Zero-point energy of ⁸⁰Se¹H⁻ from local energies

The ¹Σ⁺ state of ⁸⁰Se¹H⁻, not rotating, is modelled in cm⁻¹ on the whole line by

H = −48.95 d²/dx² + V, V = 28460y² + 200y³ + 1500y⁴, y = 1 − e⁻ˣ < 1.

Here x = 1.7(r − 1.477) for a bond length r in Å, and the reduced mass 0.99527 u gives the kinetic coefficient K = 48.95. V was fitted to CCSD(T)/def2-TZVPPD energies from 1.19 to 2.07 Å (rms error 6 cm⁻¹ about its unrounded minimum) and made to keep a single well outside that range; the rounded numbers define H.

Enclose the lowest eigenvalue E₀, and test the spectroscopic formulas for ⁸⁰Se¹H⁻ against it. All claims are about this model, not about experiment.

Bounds, including any figure marked "at least", are rounded outwards (lower ones down, upper ones up). Slacks and percentages come from the printed numbers.

Expanding, V = 28460(x² − 0.993x³ + 0.6255x⁴ + …). Perturbation theory then gives levels Y₀₀ + ωₑ(v + ½) − ωₑxₑ(v + ½)², with ωₑ = 2√(48.95·28460) = 2360.6075, ωₑxₑ = 44.5686 and Dunham's constant Y₀₀ = 0.9239.

A Morse curve D(y − η)² has levels (2v + 1)√(KD)(1 − η) − K(v + ½)². With D = 28520 and η = −8×10⁻⁵, V minus that curve is about −0.0001825 − 4.563y − 60y² + 200y³ + 1500y⁴, which is at least −0.8 (lowest at y = 0.120). So

E₀ ≥ √(48.95·28520)·1.00008 − 48.95/4 − 0.8 ≥ 1168.6.

For A = d/dx + W(y), H = K A†A + U with U = V − KW² + K(1 − y)dW/dy, so E₀ ≥ min U. A linear W repeats the Morse comparison. A term wy² in W would cancel the 200y³ at w ≈ 0.0846, and keeps U bounded below for |w| < √(1500/48.95) = 5.54. Take

W = −0.4965 + 24.14y + 0.084y²,
U ≈ 1169.59 − 0.04797y − 69.24y² + 1.482y³ + 1500y⁴.

U has minima 1168.79 at y = −0.152 and 1168.78 at y = 0.152, so E₀ ≥ 1168.7. That removes 6.9% of the Morse bound's slack. It is still 1.4 under the best upper bound below, 1170.05237. In an uncertified grid solution the discarded K⟨A†A⟩ accounts for 0.0037 cm⁻¹, and the rest is the mean of U above the bound.

From above, take φ = exp(−23.7x − 24.2e⁻ˣ). Integrating by parts, 48.4⟨yⁿ⁺¹⟩ = (1 − n)⟨yⁿ⟩ + n⟨yⁿ⁻¹⟩, so ⟨y⟩ = 0.02066, ⟨y²⟩ = 0.020661157, ⟨y³⟩ = 0.0004269 and ⟨y⁴⟩ = 0.00126301. The kinetic energy is 48.95·23.7/2, and

E₀ ≤ ⟨H⟩ ≈ 580.05750 + 588.01653 + 0.08538 + 1.89452, at most 1170.0540.

The local energy Hφ/φ ≈ 1172.4 − 207.1y² + 200y³ + 1500y⁴ has variance σ² = 11.993. Also V ≥ 28600y² − 7, which puts E₁ above 3432. Temple's inequality, E₀ ≥ ⟨H⟩ − σ²/(E₁ − ⟨H⟩), then lowers ⟨H⟩ by 11.993/(3432 − 1170.0540) ≈ 0.00530, to E₀ ≥ 1170.0486.

Now multiply φ by a polynomial F(y). Any positive ψ gives Barta's bound E₀ ≥ min Hψ/ψ, which is the factorization with W = −ψ′/ψ; a linear program chooses F for it. Temple's bound uses the F of lowest energy (Ritz's). Each slack is the distance below 1170.05237, relative to the anharmonic shift |E₀ − ωₑ/2| = 10.3.

degree ≤ | Barta | slack | Temple | slack | Ritz (upper) | time
0 | 1160.3 | 95% | 1170.0486 | 0.037% | 1170.0540 | 200 ms
2 | 1168.7 | 13% | 1170.0487 | 0.036% | 1170.0535 | 400 ms
4 | barely better | – | 1170.05203 | 0.0033% | 1170.05245 | 500 ms
6 | 1169.977 | 0.73% | 1170.05236 | 9.7×10⁻⁵% | 1170.05237 | 700 ms
8 | 1170.0474 | 0.048% | 1170.05236 | 9.7×10⁻⁵% | 1170.05237 | 1.2 s

Barta's certificate for degree ≤ 6 is F = 1 − 0.00239y + 0.02422y² − 0.0041y³ − 0.163y⁴ − 0.111y⁵. Its local energy dips to 1169.9794 at y = −0.305, 1169.9774 at y = −0.027 and 1169.9786 at y = 0.206, while φ has an rms width of 0.14 in y. Sturm's theorem shows that neither F nor (H − 1169.977)(Fφ)/φ has a root with y ≤ 1.

No Barta bound in the table passes Temple's for φ alone. For ⁸⁰Se¹H⁻ the best enclosure is 1170.05236 ≤ E₀ ≤ 1170.05237 cm⁻¹. Hence ωₑ/2 = 1180.3 is too high by at least 10, ωₑ/2 − ωₑxₑ/4 = 1169.162 is too low by at least 0.89 and ωₑ/2 − ωₑxₑ/4 + Y₀₀ = 1170.0855 is too high by at least 0.033.

Gaps and ratios use the printed bounds unless stated. Intermediate decimals and uncertified values are each rounded from full precision, but the tested formulas use the printed constants. The final lower bound is the table's at degree 6, and the worked certificates are lower rungs.